Bound states of a tree with six attractive vertices and four leads

The wires are AB, BC, CF, EH, FG, GI, HJ, JL, JM, MN of length 1; AD, DE, HK of length 2. Half-infinite leads start at B, J (two of them) and K. A continuous ψ has the energy ∫ψ′² + Σαψ(vertex)², with α = −1/2 at A, B, C, F, G and I; α = 0 at H, J and L; α = 1 at D, M and N; α = 2 at E and K. Count the levels λ = −κ² below the continuum, and bound them.

Bounds on λ and κ are rounded outwards (lower ones down, upper ones up), and for the supersolution κ coth κℓ is rounded down and κ/sinh κℓ up. Percentages and factors come from the printed bounds, and are rounded up.

For given vertex values, named after the vertices, the least energy is approached with ψ linear on the wires and nearly constant on the leads:

A² + 3B²/2 + 3C²/2 + 2D² + 7E²/2 + 3F²/2 + 3G²/2 + 5H²/2 + I²/2 + 3J² + 5K²/2 + L² + 3M² + 2N² − 2AB − AD − 2BC − 2CF − DE − 2EH − 2FG − 2GI − 2HJ − HK − 2JL − 2JM − 2MN
= (1/2)(I − 2G)² − (1/2)(G + 2F)² + (7/2)(F − 2C/7)² + (17/14)(C − 14B/17)² + (23/34)(B − 34A/23)² − (11/23)(A + 23D/22)² + (111/44)(D − 22E/111)² + (755/222)(E − 222H/755)² + (5/2)(K − H/5)² + (318/151)(H − 151J/318)² + (L − J)² + (485/318)(J − 318M/485)² + (1137/485)(M − 485N/1137)² + (1789/1137)N².

With two negative squares, there are exactly two negative levels.

Cutting every wire at its midpoint lowers all levels, and forcing ψ = 0 at a vertex's neighbours raises the lowest. Either way, each attractive vertex is left at the centre of a star, whose κ solves one equation.

vertex | cut star | pinned star
A | κ[tanh(κ/2) + tanh(κ)] = 1/2, κ ≤ 0.602 | unbound: Σ1/ℓ = 3/2 ≥ 1/2
B | κ[1 + 2 tanh(κ/2)] = 1/2, κ ≤ 0.367 | unbound: Σ1/ℓ = 2 ≥ 1/2
C, F, G | κ[2 tanh(κ/2)] = 1/2, κ ≤ 0.723 | unbound: Σ1/ℓ = 2 ≥ 1/2
I | κ[tanh(κ/2)] = 1/2, κ ≤ 1.044 | unbound: Σ1/ℓ = 1 ≥ 1/2

So λ₁ ≥ −1.09. No pinned star binds, though the network does.

For given vertex values, the least energy plus κ²∫ψ² is a quadratic form. Its matrix Q has the diagonal α + κ×(leads) + Σκ coth κℓ and the off-diagonals −κ/sinh κℓ. At κ = 0.76, (κ coth κℓ, κ/sinh κℓ) is (1.185, 0.910) for ℓ = 1; (0.836, 0.350) for ℓ = 2. Rounded down and applied to (6, 9, 19, 1, 1, 30, 42, 1, 56, 1, 1, 1, 1, 1), Q gives

A: 1.521×6 − 0.910×9 − 0.350×1 = 0.586
B: 2.630×9 − 0.910×(6 + 19) = 0.92
C: 1.870×19 − 0.910×(9 + 30) = 0.04
D: 2.672×1 − 0.350×(6 + 1) = 0.222
E: 4.021×1 − 0.350×1 − 0.910×1 = 2.761
F: 1.870×30 − 0.910×(19 + 42) = 0.59
G: 1.870×42 − 0.910×(30 + 56) = 0.28
H: 3.206×1 − 0.910×(1 + 1) − 0.350×1 = 1.036
I: 0.685×56 − 0.910×42 = 0.14
J: 5.075×1 − 0.910×(1 + 1 + 1) = 2.345
K: 3.596×1 − 0.350×1 = 3.246
L: 1.185×1 − 0.910×1 = 0.275
M: 3.370×1 − 0.910×(1 + 1) = 1.55
N: 2.185×1 − 0.910×1 = 1.275

Such a positive vector with no negative row (a supersolution) makes Q positive semidefinite, so λ₁ ≥ −0.5776. In general Q has one negative pivot for each level below −κ². Take the pivots from A to N.

At κ = 0.752 they are 1.51, 2.07, 1.46, 2.55, 3.96, 1.29, 1.22, 2.98, 0.0011, 4.77, 3.54, 1.01, 3.16, 1.92, and at 0.751 the negative one is I's −0.00088, so −0.5656 ≤ λ₁ ≤ −0.5640.
At κ = 0.245 they are 1.06, 0.860, 0.399, 0.956, 3.32, −2.76, 1.90, 2.29, 0.0021, 3.01, 2.63, 0.691, 2.55, 1.64, and at 0.244 the negative ones are F's −2.8 and I's −0.0011, so −0.06003 ≤ λ₂ ≤ −0.05953.

Against those upper bounds, κ² of the deepest cut stars overstates the binding energies by at most 94% and a factor of 8.8, and the supersolution, with κ set just above the numerical ground state's, overstates the first by at most 2.5%.